An exotic atom with one τ⁻, one π⁻ and two μ⁻ around a charge 8

One τ⁻, one π⁻ and two μ⁻, with masses rounded to 17, 4/3 and 1, move in the continuum around a fixed point charge, with Coulomb forces alone: H = Σ (pᵢ²/(2mᵢ) − 8/rᵢ) + Σ 1/rᵢⱼ. The μ⁻ are spin-½ fermions. Bound the lowest energy E.

Final and intermediate bounds are rounded outwards (lower ones down, upper ones up). Gaps come from the printed bounds.

1. No repulsion. The 1s orbitals have exponents 136, 32/3 and 8 and energies −544, −128/3 and −32, so E ≥ −544 − 128/3 − 2·32 = −1952/3 ≥ −650.67.

2. Pair projections. By Cauchy–Schwarz, 1/rᵢⱼ is at least 1/⟨rᵢⱼ⟩ times the projector on both being in 1s. For 1s exponents a and b, ⟨r⟩ = 3/(2a) + 3/(2b) − (3a² + 7ab + 3b²)/(2(a + b)³). With lengths in units of 1/8:
τ⁻π⁻: ⟨r⟩ = 3/34 + 3/(8/3) − (3·17² + 7·17·(4/3) + 3·(4/3)²)/(2·(55/3)³) ≤ 1.130, and 8/1.130 ≥ 7.079
τ⁻μ⁻: ⟨r⟩ = 3/34 + 3/2 − (3·17² + 7·17 + 3·1²)/(2·18³) ≤ 1.504, and 8/1.504 ≥ 5.319
π⁻μ⁻: ⟨r⟩ = 3/(8/3) + 3/2 − (3·(4/3)² + 7·(4/3) + 3·1²)/(2·(7/3)³) ≤ 1.930, and 8/1.930 ≥ 4.145
μ⁻μ⁻: ⟨r⟩ = 35/16 ≤ 2.188, and 8/2.188 ≥ 3.656
Leaving 1s costs at least 408 for τ⁻, 32 for π⁻ and 24 for μ⁻. The projectors commute, so it's enough to list the extra energy by how many of each species stay in 1s:
(1, 1, 2): 7.079 + 2·5.319 + 2·4.145 + 3.656 = 29.663
(1, 1, 1): 24 + 7.079 + 5.319 + 4.145 = 40.543
(1, 0, 2): 32 + 2·5.319 + 3.656 = 46.294
(0, 1, 2): 408 + 2·4.145 + 3.656 = 419.946
In all other cases the excitations alone cost more than the first row. The least is at (1, 1, 2), so E ≥ −1952/3 + 29.663 ≥ −621.01.

3. A trial state. The orbital e^(−ar) has ⟨p²⟩ = a² and ⟨1/r⟩ = a, and repels e^(−br) by ab(a² + 3ab + b²)/(a + b)³. Use e^(−136r) for τ⁻, e^(−9r) for π⁻ and e^(−6r) for μ⁻, with opposite spins for the two μ⁻.
τ⁻: 136²/34 − 8·136 = −544
π⁻: 9²/(8/3) − 8·9 ≤ −41.62
μ⁻: 6²/2 − 8·6 = −30
τ⁻π⁻: ⟨1/r⟩ = 136·9·(136² + 3·136·9 + 9²)/145³ ≤ 8.933
τ⁻μ⁻: ⟨1/r⟩ = 136·6·(136² + 3·136·6 + 6²)/142³ ≤ 5.980
π⁻μ⁻: ⟨1/r⟩ = 9·6·(9² + 3·9·6 + 6²)/15³ = 4.464
μ⁻μ⁻: ⟨1/r⟩ = 5·6/8 = 3.75
E ≤ −544 − 41.62 − 2·30 + 8.933 + 2·5.980 + 2·4.464 + 3.75 ≤ −612.04.

Result: −621.01 ≤ E ≤ −612.04. The gap is 23.2% of the trial energy's rise above step 1, 38.63. The trial orbitals correspond to charges of about 8.00 for τ⁻, 6.75 for π⁻ and 6.00 for μ⁻.

Second case. One τ⁻, one π⁻ and two μ⁻, with masses rounded to 17, 4/3 and 1, move in the continuum around a fixed point charge, with Coulomb forces alone: H = Σ (pᵢ²/(2mᵢ) − 10/rᵢ) + Σ 1/rᵢⱼ.

1. No repulsion. The 1s orbitals have exponents 170, 40/3 and 10 and energies −850, −200/3 and −50, so E ≥ −850 − 200/3 − 2·50 = −3050/3 ≥ −1016.67.

2. Pair projections. With lengths in units of 1/10:
τ⁻π⁻: ⟨r⟩ = 3/34 + 3/(8/3) − (3·17² + 7·17·(4/3) + 3·(4/3)²)/(2·(55/3)³) ≤ 1.130, and 10/1.130 ≥ 8.849
τ⁻μ⁻: ⟨r⟩ = 3/34 + 3/2 − (3·17² + 7·17 + 3·1²)/(2·18³) ≤ 1.504, and 10/1.504 ≥ 6.648
π⁻μ⁻: ⟨r⟩ = 3/(8/3) + 3/2 − (3·(4/3)² + 7·(4/3) + 3·1²)/(2·(7/3)³) ≤ 1.930, and 10/1.930 ≥ 5.181
μ⁻μ⁻: ⟨r⟩ = 35/16 ≤ 2.188, and 10/2.188 ≥ 4.570
Leaving 1s costs at least 637.5 for τ⁻, 50 for π⁻ and 37.5 for μ⁻.
(1, 1, 2): 8.849 + 2·6.648 + 2·5.181 + 4.570 = 37.077
(1, 1, 1): 37.5 + 8.849 + 6.648 + 5.181 = 58.178
(1, 0, 2): 50 + 2·6.648 + 4.570 = 67.866
(0, 1, 2): 637.5 + 2·5.181 + 4.570 = 652.432
In all other cases the excitations alone cost more than the first row. The least is at (1, 1, 2), so E ≥ −3050/3 + 37.077 ≥ −979.59.

3. A trial state. Use e^(−170r) for τ⁻, e^(−11.5r) for π⁻ and e^(−8r) for μ⁻, with opposite spins for the two μ⁻.
τ⁻: 170²/34 − 10·170 = −850
π⁻: 11.5²/(8/3) − 10·11.5 ≤ −65.40
μ⁻: 8²/2 − 10·8 = −48
τ⁻π⁻: ⟨1/r⟩ = 170·11.5·(170² + 3·170·11.5 + 11.5²)/181.5³ ≤ 11.411
τ⁻μ⁻: ⟨1/r⟩ = 170·8·(170² + 3·170·8 + 8²)/178³ ≤ 7.969
π⁻μ⁻: ⟨1/r⟩ = 11.5·8·(11.5² + 3·11.5·8 + 8²)/19.5³ ≤ 5.860
μ⁻μ⁻: ⟨1/r⟩ = 5·8/8 = 5
E ≤ −850 − 65.40 − 2·48 + 11.411 + 2·7.969 + 2·5.860 + 5 ≤ −967.33.

Result: −979.59 ≤ E ≤ −967.33. The gap is 24.8% of the trial energy's rise above step 1, 49.34. The trial orbitals correspond to charges of about 10.0 for τ⁻, 8.63 for π⁻ and 8.00 for μ⁻.

Third case. One τ⁻, one π⁻ and two μ⁻, with masses rounded to 17, 4/3 and 1, move in the continuum around a fixed point charge, with Coulomb forces alone: H = Σ (pᵢ²/(2mᵢ) − 12/rᵢ) + Σ 1/rᵢⱼ.

1. No repulsion. The 1s orbitals have exponents 204, 16 and 12 and energies −1224, −96 and −72, so E ≥ −1224 − 96 − 2·72 = −1464.

2. Pair projections. With lengths in units of 1/12:
τ⁻π⁻: ⟨r⟩ = 3/34 + 3/(8/3) − (3·17² + 7·17·(4/3) + 3·(4/3)²)/(2·(55/3)³) ≤ 1.130, and 12/1.130 ≥ 10.619
τ⁻μ⁻: ⟨r⟩ = 3/34 + 3/2 − (3·17² + 7·17 + 3·1²)/(2·18³) ≤ 1.504, and 12/1.504 ≥ 7.978
π⁻μ⁻: ⟨r⟩ = 3/(8/3) + 3/2 − (3·(4/3)² + 7·(4/3) + 3·1²)/(2·(7/3)³) ≤ 1.930, and 12/1.930 ≥ 6.217
μ⁻μ⁻: ⟨r⟩ = 35/16 ≤ 2.188, and 12/2.188 ≥ 5.484
Leaving 1s costs at least 918 for τ⁻, 72 for π⁻ and 54 for μ⁻.
(1, 1, 2): 10.619 + 2·7.978 + 2·6.217 + 5.484 = 44.493
(1, 1, 1): 54 + 10.619 + 7.978 + 6.217 = 78.814
(1, 0, 2): 72 + 2·7.978 + 5.484 = 93.44
(0, 1, 2): 918 + 2·6.217 + 5.484 = 935.918
In all other cases the excitations alone cost more than the first row. The least is at (1, 1, 2), so E ≥ −1464 + 44.493 ≥ −1419.51.

3. A trial state. Use e^(−204r) for τ⁻, e^(−14r) for π⁻ and e^(−10r) for μ⁻, with opposite spins for the two μ⁻.
τ⁻: 204²/34 − 12·204 = −1224
π⁻: 14²/(8/3) − 12·14 = −94.5
μ⁻: 10²/2 − 12·10 = −70
τ⁻π⁻: ⟨1/r⟩ = 204·14·(204² + 3·204·14 + 14²)/218³ ≤ 13.889
τ⁻μ⁻: ⟨1/r⟩ = 204·10·(204² + 3·204·10 + 10²)/214³ ≤ 9.958
π⁻μ⁻: ⟨1/r⟩ = 14·10·(14² + 3·14·10 + 10²)/24³ ≤ 7.252
μ⁻μ⁻: ⟨1/r⟩ = 5·10/8 = 6.25
E ≤ −1224 − 94.5 − 2·70 + 13.889 + 2·9.958 + 2·7.252 + 6.25 ≤ −1403.94.

Result: −1419.51 ≤ E ≤ −1403.94. The gap is 25.9% of the trial energy's rise above step 1, 60.06. The trial orbitals correspond to charges of about 12.0 for τ⁻, 10.5 for π⁻ and 10.0 for μ⁻. Each particle outside 1s adds at least 34.3 in step 2, where (1, 1, 1) is the cheapest of all cases, so their mean number in the ground state is at most 15.57/34.3 ≤ 0.46.